Enclosing the natural occupation numbers of stannylene

Stannylene, SnH₂, lies in the yz plane, with z pointing from Sn along the bisector of its two equal bonds. It has Sn–H = 1.79 Å and ∠HSnH = 90°. Ĥ is the Coulomb Hamiltonian of 6 electrons (18 more are frozen) in 11 orbitals: 5a₁² 3b₂² 6a₁² of Hartree–Fock (RHF) in def2-TZVP (whose core potential replaces a further 28 electrons, not counted in the labels), and the span of their 8 most occupied MP2 natural virtuals. Its rounded integrals define a finite-basis problem, not the continuum one. Energies are in mEh, with totals counted from E(RHF) = −214.475 Eh. The Fock levels are 5a₁ −611, 3b₂ −406, 6a₁ −321, 3b₁ 90, 4b₂ 249, 7a₁ 379, 8a₁ 442, 4b₁ 527, 9a₁ 537, 2a₂ 586 and 5b₂ 603. Percentages are uncertified weights of vectors in excitations i → a of the RHF determinant (only the largest are listed).

ψ is the lowest of 2361 ¹A₁ states (in C₂v), and n₁ ≥ … ≥ n₁₁ are the eigenvalues of its spin-summed one-electron density matrix. Given sharp floors L under its energy and β under the next level, bound them from the energies E and occupations of trial states φ: Ritz vectors in the Hartree–Fock determinant's Krylov spaces. Bounds are rounded outwards. Widths are taken from the printed bounds; other table entries, intermediate steps and diagnostics use unrounded values.

As an exception, sums of occupations come from their rounded bounds. The margin (±) from Weyl's inequality is rounded up.

The second ¹A₁ level (85% 6a₁² → 3b₁²), rounded down, is β = 255. A verified Cholesky factorization of Ĥ − β plus a rank-one term proves that only ψ lies below it (this step needs the whole matrix, and is not timed below). A converged Temple bound gives L ≈ −74.625. By Eckart, the angle between φ and ψ has sin²θ ≤ (E − L)/(β − L). Half of any orbital's occupation is a probability, sin²α, and no measurement separates two states by more than their angle, so α moves by at most θ. By min–max this holds for each n_k.

Krylov 4 lies 1.0750 above L, so θ ≤ arcsin √(1.0750/329.625) < 0.05715. Its n₄ = 0.0379 has α = 0.1381, so ψ's lies between 2 sin²(0.1381 − θ) and 2 sin²(0.1381 + θ), in [0.013, 0.076]. Its n₃ = 1.9429 has α = 1.4011, so ψ's lies between 2 sin²(1.4011 − θ) and 2 sin²(1.4011 + θ), in [1.898, 1.975]. Weyl's inequality with the trace distance gives only n₄ = 0.0379 ± 0.115, which does not even prove it positive. The last column divides by the uncertified true n₄ = 0.0510.
φ | dimension | ms to find φ | E − L | θ ≤ | true θ (uncertified) | n₃ of φ | of ψ | n₄ of φ | of ψ | width/n₄
RHF | 1 | <0.1 | 74.6 | 0.496 | 0.28 | 2 | [1.547, 2] | 0 | [0, 0.453] | 8.9
Krylov 2 | 2 | 8 | 10.3 | 0.178 | 0.12 | 1.9641 | [1.811, 2] | 0.0196 | [0, 0.150] | 2.9
Krylov 4 | 4 | 14 | 1.08 | 0.0572 | 0.046 | 1.9429 | [1.898, 1.975] | 0.0379 | [0.013, 0.076] | 1.2
Krylov 6 | 6 | 20 | 0.172 | 0.0229 | 0.018 | 1.9327 | [1.915, 1.949] | 0.0463 | [0.033, 0.062] | 0.57
Krylov 8 | 8 | 25 | 0.0248 | 0.00867 | 0.0064 | 1.9291 | [1.922, 1.936] | 0.0500 | [0.044, 0.056] | 0.24
Krylov 12 | 12 | 34 | 0.000351 | 0.00104 | 0.00078 | 1.9281 | [1.9273, 1.9289] | 0.0509 | [0.0502, 0.0516] | 0.027

With Krylov 12's θ ≤ 0.00104:
occupation | φ's natural orbital | in φ | α | in ψ
n₁ | 95% 5a₁ | 1.9681 | 1.4441 | [1.9675, 1.9687]
n₂ | 100% 3b₂ | 1.9529 | 1.4168 | [1.9522, 1.9536]
n₃ | 95% 6a₁ | 1.9281 | 1.3800 | [1.9273, 1.9289]
n₄ | 96% 3b₁ | 0.0509 | 0.1603 | [0.0502, 0.0516]
n₅ | 100% 4b₂ | 0.0375 | 0.1374 | [0.0369, 0.0381]
n₆ | 90% 7a₁ | 0.0286 | 0.1199 | [0.02811, 0.02910]
n₇ | 91% 8a₁ | 0.0083 | 0.0644 | [0.00800, 0.00854]
n₈ | 96% 4b₁ | 0.0072 | 0.0602 | [0.00698, 0.00749]
n₉ | 100% 2a₂ | 0.0066 | 0.0576 | [0.00639, 0.00688]
n₁₀ | 100% 5b₂ | 0.0064 | 0.0565 | [0.00614, 0.00662]
n₁₁ | 89% 9a₁ | 0.0053 | 0.0517 | [0.00513, 0.00557]

The weak occupations, from n₄ on, add up to [0.1478, 0.1539], while 6 less the others gives [0.1488, 0.1530]. Between 0.02 and 1.98, a common rule for choosing active orbitals, lie n₁ to n₆, and provably no others. Lowering L by 0.1 would widen n₄ to [0.040, 0.063], by 1 to [0.022, 0.092] and by 10 to [0, 0.214].

Varying ∠HSnH, with new orbitals, Krylov 12 gives:
∠HSnH | E − L | β − L | θ ≤ | n₃ of φ | of ψ | n₄ of φ | of ψ
90° | 0.000351 | 330 | 0.00104 | 1.9281 (6a₁) | [1.9273, 1.9289] | 0.0509 (3b₁) | [0.0502, 0.0516]
120° | 0.000482 | 283 | 0.00131 | 1.9184 (6a₁) | [1.9173, 1.9194] | 0.0578 (3b₁) | [0.0569, 0.0587]
140° | 0.000922 | 242 | 0.00196 | 1.9057 (6a₁) | [1.9040, 1.9074] | 0.0645 (3b₁) | [0.0631, 0.0659]
160° | 0.00406 | 159 | 0.00506 | 1.8877 (6a₁) | [1.8829, 1.8923] | 0.0798 (7a₁) | [0.0758, 0.0838]

So n₄ rises at each step from 90° to 160°.